Two electrons and a fixed charge of 1.5, lowest ³Pᵉ state: finding a lower bound with a short, complete proof

Electrons 1 and 2 move around a fixed nucleus of charge 1.5. Their distances from it are a and b, and from each other u, and ∇ acts on the coordinates of both. E is the lowest level with orbital angular momentum 1 and even parity. In atomic units
  H = −∇²/2 + V, with V = −3/(2a) − 3/(2b) + 1/u.
A large variational calculation gives a computed E, which guides the searches but is not used in the proofs. The task is to prove a lower bound without a basis set, and to find an upper bound.

Use Hylleraas's coordinates s = a + b, t = a − b and u. Let p = ab, and let c = (a² + b² − u²)/(2ab) be the cosine of the angle at the nucleus. So V = 1/u − 3s/(2p), and the configurations are |t| ≤ u ≤ s. The Cartesian coordinates x₁, y₁, x₂, y₂ are measured from the nucleus. The lowest state with angular momentum 0 about the z axis is unique and has no nodes beyond those that its symmetry forces, so it is χ times a function of s, t and u that is even in t, where χ = x₁y₂ − y₁x₂. As ∇²χ = 0, ∇²(χf) = χΔf, where Δf = ∇²f + 2∇χ·∇f/χ. Then
  |∇s|² = 2, |∇t|² = 2, |∇u|² = 2, ∇s·∇t = 0, ∇s·∇u = s(1 − c)/u, ∇t·∇u = t(1 + c)/u, Δs = 4s/p, Δt = −4t/p, Δu = 8/u.

The local energy of φ = χ exp(−S) is
  W = Hφ/φ = V + ΔS/2 − |∇S|²/2.
For any state ψ of this form, integration by parts gives ⟨ψ|H − W|ψ⟩ = ∫|∇ψ − ψ∇φ/φ|²/2 ≥ 0, so E ≥ inf W (Barta's inequality). Here S must be finite inside the region. It may have cusps, but no kink across a surface, which would add a delta function to W. To be checked by hand, the proof must be short, so allow at most 50 terms in the numerator of W minus a constant, as one fraction in s, t and u. Limits are for ε → 0⁺. Proved bounds are rounded outwards.

A beam search adds simple terms to S one at a time, within that limit, with constants sized from the variational calculation. At each step it keeps up to three forms of S, judged by their gap to the computed E and the length of the numerator, and in all it tries about 230. The steps below retrace the start of the winning form, and show in hindsight that all but the last fall short of the final bound. Each new term is compared with others that are picked afterwards, from those that do clearly worse, or from the best few of those that are too long for the search.

Start with S = αs, for which
  W = 1/u − α² + (4α − 3)s/(2p).
A search over simple configurations finds a few that bound inf W from above.
  At s = 2 + ε, t = 2, u = 2 (electron 2 at the nucleus, in line on the same side of the nucleus), εW tends to C₁ = 4α − 3, which must not be negative.
  At s = 2/ε, t = 0, u = 1/ε (both far away, 60° apart as seen from the nucleus), W tends to W₁ = −α².
So inf W ≤ W₁ + C₁/3 = −α² + 4α/3 − 1 = −5/9 − (3α − 2)²/9. Whatever the coefficients, that is at most −0.55.

Some candidates for a term βf, with all the coefficients optimized (computed):
  f | terms in the numerator | best β | inf W
  t⁴/s³ | 12 | −0.011 | −0.511
  t²/(10 + s + u) | 57 | no gain (meaning under about 1% of what is left to gain)
  t²u/s² | 16 | −0.025 | −0.508
  t²/u | 12 | −0.056 | −0.495
  u²/s | 12 | no gain
  a²/(10 + a) + b²/(10 + b) | 69 | −0.38 | −0.427
Another candidate within the limit, ln(10 + a) + ln(10 + b), does better at this step. But the winning form has f = t²/u, for which Δf = −4t²(2 + c)/u³ + 4/u − 8t²/(up), so that S = αs + βt²/u and
  W = −2βt²(1 + c)/u³ − 2βt²/u³ + (2β + 1)/u − α² + αβst²(1 − c)/u³ + (4α − 3)s/(2p) + 2β²t⁴(1 + c)/u⁴ − β²t⁴/u⁴ − 4βt²/(up) − 4β²t²/u².
A search over simple configurations finds a few that bound inf W from above.
  At s = 1/ε + 4, t = 1/ε, u = 1/ε + 4 (electron 1 far away, in line on opposite sides of the nucleus), W tends to W₁ = −α² + 2αβ − 5β² + α − 2β − 3/4.
  At s = 2, t = 0, u = 2 (in line on opposite sides of the nucleus), W is W₂ = −α² + 4α + β − 5/2.
So inf W ≤ 4W₁/5 + W₂/5 = −α² + 8αβ/5 − 4β² + 8α/5 − 7β/5 − 11/10 = −257/560 − (5α − 4β − 4)²/25 − 3(56β + 1)²/2800. Whatever the coefficients, that is at most −0.458.

Some candidates for a term γf, with all the coefficients optimized (computed):
  f | terms in the numerator | best γ | inf W
  u | 14 | −0.045 | −0.443
  ln(10 + s) | 30 | 3.2 | −0.450
  t²/(30 + u²) | 76 | no gain
  u²/(20 + s) | 66 | −0.028 | −0.457
Another candidate within the limit, ln(2 + s − u), does better at this step. But the winning form has f = u, for which Δf = 8/u, so that S = αs + βt²/u + γu.
The winning form has one more term, ln(5 + s), which raises inf W to about −0.377 (computed). But no short proof is found beyond this step, so stop here.
This step's optimum has α ≈ 0.659, β ≈ −0.0455 and γ ≈ −0.0455. To leave room to round the coefficients, aim for E ≥ −0.45.

Round the coefficients to fractions one at a time, optimizing the rest again. Repeat with larger denominators, and keep the shortest proof found. With S = 33s/50 − 9t²/(200u) − 9u/200,
  ∂S/∂s = 33/50
  ∂S/∂t = −9t/(100u)
  ∂S/∂u = 9t²/(200u²) − 9/200
  ΔS = 9t²(2 + c)/(50u³) − 27/(50u) + 66s/(25p) + 9t²/(25up)
Multiply W + 0.45 by D = 40000u⁴(s² − t²), which is positive, one part at a time:
  D(V + 0.45) = 40000s²u³ − 240000su⁴ − 40000t²u³ + 18000s²u⁴ − 18000t²u⁴
  DΔS/2 = 10800s²t²u − 10800s²u³ + 211200su⁴ − 3600t⁴u + 32400t²u³
  D|∇S|²/2 = 17424u⁴(s² − t²) − 2376su(u² − t²)² + 324t²u²(s² − t²) + 324t²(s² − u²)(u² − t²) + 81(s² − t²)(u² − t²)²
    = −243s²t⁴ + 486s²t²u² + 17505s²u⁴ − 2376st⁴u + 4752st²u³ − 2376su⁵ − 81t⁶ + 162t⁴u² − 17829t²u⁴
  N = D(W + 0.45) = 10800s²t²u + 29200s²u³ − 28800su⁴ − 3600t⁴u − 7600t²u³ + 243s²t⁴ − 486s²t²u² + 495s²u⁴ + 2376st⁴u − 4752st²u³ + 2376su⁵ + 81t⁶ − 162t⁴u² − 171t²u⁴
Take out squares, and factors that can't be negative in any configuration:
  N = 28800su³(s − u) + 27(9s² + 88su + 3t²)(u² − t²)² + 7200t²u(s² − u²) + 4u(900t² + 100u² + 63u³)(s² − t²)
In the final forms, every term is a product of squares and of factors that are nonnegative in the allowed ranges, so W ≥ −0.45 everywhere, and E ≥ −0.45.

For an upper bound, try ψ = χP exp(−S), with S = αs and P a polynomial. With the parameters optimized (computed), a constant polynomial gives −0.3433.
For one more term in it, nine candidates are tried. The best, and a few of those that do clearly worse, would give:
  u: −0.3518
  t⁴: −0.3463
  s²: −0.3433
Keep u.

Take S = 2s/3 and P = 2 + u. By the variational principle E ≤ ⟨WP² + |∇P|²/2⟩/⟨P²⟩, where ⟨X⟩ is the mean of X with weight |χ|² exp(−2S). Here
  W = V + ΔS/2 − |∇S|²/2 = 1/u − 4/9 − s/(6p)
  P² = 4 + 4u + u²
  |∇P|²/2 = 1
The volume element times |χ|² is proportional to u(s² − t²)(s² − u²)(u² − t²), with t from 0 to u, u from 0 to s and s from 0 to ∞. Every integral is then a sum of ∫sˡtᵐuⁿ exp(−ks) = (l + m + n + 2)!/((m + 1)(m + n + 2)kˡ⁺ᵐ⁺ⁿ⁺³). This gives ⟨1/u⟩ = 7/32, ⟨s/p⟩ = 2/3, ⟨su/p⟩ = 105/32, ⟨u⟩ = 693/128, ⟨su²/p⟩ = 75/4 and ⟨u²⟩ = 135/4.
With the exact means, ⟨P²⟩ = 1901/32 and ⟨WP² + |∇P|²/2⟩ ≈ −20.871, which proves E ≤ −0.3513.

Together, −0.45 ≤ E ≤ −0.3513, a window of 0.0987. The continuum for this symmetry starts at −0.28125 (the symmetry rules out s orbitals), so the state is bound.